Handy–Bessis bounds for the potential 0.5x⁶ + x² + 2x on x > 0

A particle is held in x > 0 by a hard wall, where ψ = 0. It has H = p² + V, with V = 0.5x⁶ + x² + 2x and ħ = 2m = 1. Bound the lowest level, E₀.

Bounds, including derived ones, are rounded outwards (lower ones down, upper ones up). Widths come from the printed numbers.

The lowest state has no node, so μₜ = ∫xᵗψ dx are the moments of a positive measure. For a test function h, (H − E)h = R with
  R = −h″ + (0.5x⁶ + x² + 2x − E)h.
At E = E₀, ∫Rψ dx = −σh(0), where σ = |ψ′| at x = 0. Taking h = xᵗ gives
  0.5μₜ₊₆ + μₜ₊₂ + 2μₜ₊₁ − Eμₜ − t(t − 1)μₜ₋₂ + σδₜ₀ = 0
With μ₀ = 1, in terms of E, μ₁, μ₂, μ₃, μ₄, μ₅ and μ₆,
  σ = E − 2μ₁ − μ₂ − 0.5μ₆
  μ₇ = 2Eμ₁ − 4μ₂ − 2μ₃
  μ₈ = 4 + 2Eμ₂ − 4μ₃ − 2μ₄
  μ₉ = 12μ₁ + 2Eμ₃ − 4μ₄ − 2μ₅

Their Hankel matrix must be positive, also when weighted by x. For instance,
  μ₅μ₇ − μ₆² = 2Eμ₁μ₅ − 4μ₂μ₅ − 2μ₃μ₅ − μ₆² ≥ 0
  μ₆μ₈ − μ₇² = 4μ₆ − 4E²μ₁² + 16Eμ₁μ₂ + 8Eμ₁μ₃ − 16μ₂² − 16μ₂μ₃ + 2Eμ₂μ₆ − 4μ₃² − 4μ₃μ₆ − 2μ₄μ₆ ≥ 0
Where that fails, some h has R > 0 and is not negative at a wall, which the integral above forbids at E₀. At E = 5,
  h = x⁴ − 10x² + 13x + 0.1
  h″ = 12x² − 20
  R = 0.5x¹⁰ − 5x⁸ + 6.5x⁷ + 1.05x⁶ + 2x⁵ − 15x⁴ − 7x³ + 64.1x² − 64.8x + 19.5
R is positive for x > 0, with minimum 0.27 at x ≈ 0.704. As h > 0 too, the local energy E + R/h exceeds E, and E₀ > 5 (Barta).
At E = 6.2,
  h = x⁶ + 10x⁵ − 75x⁴ + 133x³ − 25.5x² − 72.6x + 0.03
  h″ = 30x⁴ + 200x³ − 900x² + 798x − 51
  R = 0.5x¹² + 5x¹¹ − 37.5x¹⁰ + 66.5x⁹ − 11.75x⁸ − 24.3x⁷ − 61.185x⁶ − 79x⁵ + 675.5x⁴ − 1148.2x³ + 912.93x² − 347.82x + 50.814
R is positive for x > 0, with minimum 0.19 at x ≈ 0.462. Here h(0) = 0.03, and h changes sign at x ≈ 4.13×10⁻⁴ and 1.94. Kept only where h < 0, so that hR < 0, the test function is a trial state of energy below E, so E₀ < 6.2.
The table has the best bounds found as more moments are used, each with an exactly checked h. Diagonalization guides the search for E. The interval's width is relative to the first excitation energy, E₁ − E₀ ≈ 9.72.

moments up to | matrix size | E₀ | width | seconds
x⁶ | 4 | ≥ −0.1 | — | 0.02
x⁸ | 5 | ≥ −0.1 | — | 0.04
x¹⁰ | 6 | ≥ 5.3 | — | 0.05
x¹² | 7 | [5.75, 6.17] | 0.043 | 0.05
x¹⁴ | 8 | [6.051, 6.099] | 0.0049 | 0.05
x¹⁶ | 9 | [6.055, 6.071] | 0.0016 | 0.06
x²⁰ | 11 | [6.06484, 6.06551] | 6.9×10⁻⁵ | 0.09
x²⁴ | 13 | [6.065172, 6.065204] | 3.3×10⁻⁶ | 0.2
x²⁸ | 15 | [6.06518258, 6.0651840] | 1.5×10⁻⁷ | 0.2

With moments up to x¹²: without the matrix weighted by x, only E₀ ≥ 0.6 is found. Any positive factor may multiply both the measure and the test function, which changes the recursion. With moments up to x¹², and factors scaled to the diagonalized state's size:

factor | E₀ | width
exp(−0.8x) | [5.79, 6.21] | 0.043
exp(−2x) | [5.96, 6.8] | 0.086
exp(−5x) | [5.63, 7.0] | 0.14
exp(−0.4x²) | [6.01, 6.19] | 0.019
exp(−x²) | [5.96, 6.113] | 0.016
exp(−3x²) | [−12.9, 7.8] | 2.1

With the factor exp(−x²),
  R = −h″ + 4xh′ + (0.5x⁶ − 3x² + 2x + 2 − E)h
  0.5μₜ₊₆ − 3μₜ₊₂ + 2μₜ₊₁ + [2(2t + 1) − E]μₜ − t(t − 1)μₜ₋₂ + σδₜ₀ = 0
At E = 5.9,
  h = x⁶ − 5x⁵ + 6x⁴ − x³ − 0.5x² + 16x + 0.04
  h′ = 6x⁵ − 25x⁴ + 24x³ − 3x² − x + 16
  h″ = 30x⁴ − 100x³ + 72x² − 6x − 1
  R = 0.5x¹² − 2.5x¹¹ + 3x¹⁰ − 0.5x⁹ − 3.25x⁸ + 25x⁷ − 7.88x⁶ − 65.5x⁵ + 42.1x⁴ + 42.9x³ − 42.17x² + 7.68x + 0.844
R is positive for x > 0, with minimum 0.14 at x ≈ 0.531. Also h > 0, so E₀ > 5.9.
At E = 6.13,
  h = x⁶ + 100x⁵ − 140x⁴ + 40x³ − 14x² − 610x + 0.2
  h′ = 6x⁵ + 500x⁴ − 560x³ + 120x² − 28x − 610
  h″ = 30x⁴ + 2000x³ − 1680x² + 240x − 28
  R = 0.5x¹² + 50x¹¹ − 70x¹⁰ + 20x⁹ − 10x⁸ − 603x⁷ + 639.97x⁶ + 1187x⁵ − 1569.8x⁴ + 116.8x³ + 405.22x² − 160.3x + 27.174
R is positive for x > 0, with minimum 0.95 at x ≈ 0.719. Here h(0) = 0.2, and h changes sign at x ≈ 3.28×10⁻⁴ and 1.98, so E₀ < 6.13.

moments up to | E₀ with this factor | width | seconds
x⁶ | ≥ 1.4 | — | 0.03
x⁸ | ≥ 1.9 | — | 0.2
x¹⁰ | [5.67, 6.39] | 0.074 | 0.03
x¹² | [5.96, 6.113] | 0.016 | 0.04
x¹⁴ | [6.0603, 6.093] | 0.0034 | 0.05
x¹⁶ | [6.0605, 6.0665] | 6.2×10⁻⁴ | 0.05
x²⁰ | [6.06512, 6.06534] | 2.3×10⁻⁵ | 0.09
x²⁴ | [6.0651813, 6.065189] | 7.9×10⁻⁷ | 0.1
x²⁸ | [6.06518267, 6.06518293] | 2.7×10⁻⁸ | 0.2

E₀ is concave in the coefficient of x² in V, with slope ⟨x²⟩. The same method gives E₀ ≥ 5.8504729 at 0.7 and E₀ ≥ 6.2746308 at 1.3. The chords to E₀ ≤ 6.06518293 at 1 put ⟨x²⟩ in [0.698, 0.716], and diagonalization gives 0.707.

Let E* be the lowest level for V = 0.5x⁶ + 0.5x² + 2x. With test functions exp(−x²) h,
  R = −h″ + 4xh′ + (0.5x⁶ − 3.5x² + 2x + 2 − E)h
  0.5μₜ₊₆ − 3.5μₜ₊₂ + 2μₜ₊₁ + [2(2t + 1) − E]μₜ − t(t − 1)μₜ₋₂ + σδₜ₀ = 0
  σ = −2 + E − 2μ₁ + 3.5μ₂ − 0.5μ₆
  μ₇ = −12μ₁ + 2Eμ₁ − 4μ₂ + 7μ₃
  μ₈ = 4 − 20μ₂ + 2Eμ₂ − 4μ₃ + 7μ₄
At E = 5.1,
  h = x⁴ + 100x³ − 50x² + 360x + 1
  h′ = 4x³ + 300x² − 100x + 360
  h″ = 12x² + 600x − 100
  R = 0.5x¹⁰ + 50x⁹ − 25x⁸ + 180x⁷ − 3x⁶ − 348x⁵ + 387.9x⁴ − 470x³ + 459.5x² − 274x + 96.9
R is positive for x > 0, with minimum 16 at x ≈ 0.801. Also h > 0, so E* > 5.1.
At E = 6.3,
  h = x⁴ − x³ − 0.5x² − 4x + 0.02
  h′ = 4x³ − 3x² − x − 4
  h″ = 12x² − 6x − 1
  R = 0.5x¹⁰ − 0.5x⁹ − 0.25x⁸ − 2x⁷ − 3.49x⁶ + 5.5x⁵ + 11.45x⁴ + 5.3x³ − 21.92x² + 7.24x + 0.914
R is positive for x > 0, with minimum 0.12 at x ≈ 0.668. Here h(0) = 0.02, and h changes sign at x ≈ 0.00500 and 2.12, so E* < 6.3.
Moments up to x²⁸ put E* in [5.70426686, 5.70426721], and E* − E₀ in [−0.36091607, −0.36091546].